A particle in a wavy disc with the harmonics 1 and 3

A hard wall follows (1.5ρ cos t, ρ sin t), with ρ = 1 + 0.2 cos t − 0.05 cos 3t. Bound the lowest eigenvalue λ of the continuum −∇² inside.

Bounds, including those on the sums u and v, are rounded outwards (lower ones down, upper ones up). Percentages come from the printed bounds.

The area is 1.531875π, so Faber–Krahn gives λ ≥ 3.775. In polar coordinates, these two sums solve −∇²ψ = k²ψ exactly, for k = 1.98 and 2.03:

u = J₀(1.98r) + 0.5 J₁(1.98r) cos θ + 0.66 J₂(1.98r) cos 2θ − 0.06 J₃(1.98r) cos 3θ
v = J₀(2.03r) + 0.57 J₁(2.03r) cos θ + 0.62 J₂(2.03r) cos 2θ + 0.02 J₃(2.03r) cos 3θ

Along the part of the wall that symmetry doesn't repeat, with each term rounded to three decimals and left out if that gives zero:

t | r, θ | u on the wall | v on the wall
0° | 1.725, 0.0° | −0.367 + 0.086 + 0.309 − 0.023 = 0.005 | −0.380 + 0.078 + 0.284 + 0.008 = −0.010
15° | 1.704, 10.1° | −0.360 + 0.094 + 0.292 − 0.019 = 0.007 | −0.374 + 0.087 + 0.270 + 0.007 = −0.010
30° | 1.633, 21.1° | −0.329 + 0.116 + 0.236 − 0.009 = 0.014 | −0.348 + 0.114 + 0.219 + 0.003 = −0.012
45° | 1.500, 33.7° | −0.250 + 0.146 + 0.123 + 0.003 = 0.022 | −0.275 + 0.153 + 0.116 − 0.001 = −0.007
60° | 1.317, 49.1° | −0.101 + 0.153 − 0.043 + 0.012 = 0.021 | −0.131 + 0.168 − 0.041 − 0.004 = −0.008
75° | 1.132, 68.1° | 0.088 + 0.103 − 0.192 + 0.009 = 0.008 | 0.057 + 0.115 − 0.185 − 0.003 = −0.016
90° | 1.000, 90.0° | 0.235 − 0.230 = 0.005 | 0.207 − 0.223 = −0.016
105° | 0.950, 111.9° | 0.292 − 0.108 − 0.155 − 0.006 = 0.023 | 0.265 − 0.123 − 0.151 + 0.002 = −0.007
120° | 0.974, 130.9° | 0.265 − 0.190 − 0.032 − 0.006 = 0.037 | 0.237 − 0.216 − 0.031 + 0.002 = −0.008
135° | 1.049, 146.3° | 0.179 − 0.237 + 0.094 − 0.002 = 0.034 | 0.149 − 0.268 + 0.091 + 0.001 = −0.027
150° | 1.151, 158.9° | 0.067 − 0.254 + 0.201 + 0.005 = 0.019 | 0.036 − 0.284 + 0.193 − 0.002 = −0.057
165° | 1.240, 169.9° | −0.025 − 0.250 + 0.272 + 0.011 = 0.008 | −0.056 − 0.277 + 0.261 − 0.004 = −0.076
180° | 1.275, 180.0° | −0.060 − 0.245 + 0.297 + 0.013 = 0.005 | −0.091 − 0.270 + 0.284 − 0.005 = −0.082

A fine grid with a bound on the second derivative proves u ≥ 0.0035 and v ≤ −0.0046 on the whole wall. As v(0) = 1, a nodal domain of v lies inside, so λ ≤ 2.03² = 4.1209. If u were negative somewhere inside, that nodal domain would have the level 1.98², and so by Faber–Krahn an area of at least 1.475π. For r ≤ 0.25, |Jₘ(x)| ≤ (x/2)ᵐ/m! gives u ≥ J₀(0.495) − 0.145 > 0. The remaining area 1.469375π is too small. So u is positive, and by Barta λ ≥ 1.98² = 3.9204. Linear programs for the coefficients, which must leave a margin for the gaps in the grid, give:

highest order | lower | upper | gap/upper | time
0 | 1.94 | 6.42 | 70% | 0.1 s
1 | 2.51 | 5.79 | 57% | 0.2 s
2 | 3.90 | 4.09 | 4.6% | 0.3 s
4 | 3.991 | 4.053 | 1.5% | 0.4 s
7 | 4.014 | 4.029 | 0.37% | 0.6 s
11 | 4.0202 | 4.0225 | 0.057% | 1.0 s
17 | 4.02089 | 4.02181 | 0.023% | 1.3 s

The best lower bound, 4.02089, beats Faber–Krahn by 6.5%.